Two proposed lower bounds for masses 5, 1 and ∞ and charges −1, −1 and 5

In the 3D continuum (ħ = 1), three particles with masses 5, 1 and ∞ and charges −1, −1 and 5 have
H = p₁²/10 + p₂²/2 + 1/r₁₂ − 5/r₁₃ − 5/r₂₃.
E is the bottom of the spectrum, with particle 3 fixed.
Test these claims.
(a) In exp(−25r₁₃ − 5r₂₃), H has a mean of −70.2546 and a variance of 19.36. Free particles have energy 0, so by Temple's inequality E ≥ −70.2546 − 19.36/70.2546.
(b) The exact ground state has ⟨1/r₁₂⟩ ≥ 1/(⟨r₁₃⟩ + ⟨r₂₃⟩), and 1s orbitals have ⟨r⟩ = 0.06 and 0.3, so E ≥ −75 + 1/(0.06 + 0.3).

Final and intermediate bounds are rounded outwards (lower ones down, upper ones up) unless marked otherwise, with their coefficients rounded in the safe direction and a claim's variance up. The gap comes from the printed bounds.

1. A trial state. Any state's mean energy bounds E from above. Put r₁₂ = x + y, r₁₃ = x + z, r₂₃ = y + z, with volume r₁₂r₁₃r₂₃ dx dy dz. For the weight exp(−αx − βy − γz), let Π = αβγ. In units of 1/Π³, the overlap (the integral of 1) is 2(α + β + γ)(αβ + αγ + βγ) − 4Π, and the integral of 1/r₁₂ is 2α²β² + (α + β + γ)Π. By parts, ψ = e^(−F) has ⟨p²⟩ = ⟨∇²F⟩/2. Take ψ = exp(−3r₁₃ − r₂₃/2).
ψ² has (α, β, γ) = (6, 1, 7), Π = 42 and overlap 2·14·55 − 4·42 = 1372. 1/r₁₂ gives 2·6² + 588 = 660, 1/r₁₃ gives 2·42² + 588 = 4116 and 1/r₂₃ gives 2·7² + 588 = 686.
Then p₁² gives 3·4116 = 12348 and p₂² gives (1/2)·686 = 343. The kinetic energy is 0.1·12348 + (1/2)·343 = 1406.3 and the net attraction is −660 + 5·4116 + 5·686 = 23350.
Multiplying the exponents by λ gives ⟨H⟩ ≤ 1.025λ² − 17.0189λ. At λ ≈ 8.302, E ≤ −17.0189²/(4·1.025) ≤ −70.644.

2. A bound that holds. Without 1/r₁₂ the ground state is exp(−25r₁₃ − 5r₂₃), at −125/2 − 25/2 = −75, and the next level is 75/8 higher. The bare ground state has ⟨r₁₂⟩ = 3/50 + 3/10 − (3·25² + 7·25·5 + 3·5²)/(2·30³) ≤ 0.3077, so by Cauchy–Schwarz 1/r₁₂ is at least 1/0.3077 times its projector. That lifts this one state and leaves the next level where it is.
E ≥ −75 + min(1/0.3077, 75/8) ≥ −71.751.

3. The claims.
(a) comes to −70.531 (rounded down), and is false: the trial state lies at least 0.113 below it. Temple needs the rest of the spectrum to lie above 0, but a continuum already starts at −125/2.
(b) comes to −72.222 (rounded up). That's true, as E ≥ −71.751, but the argument fails. Those radii belong to the bare orbitals, and nothing here bounds the exact state's.

Result: −71.751 ≤ E ≤ −70.644. The gap is 1.6% of the trial state's total binding, 70.644.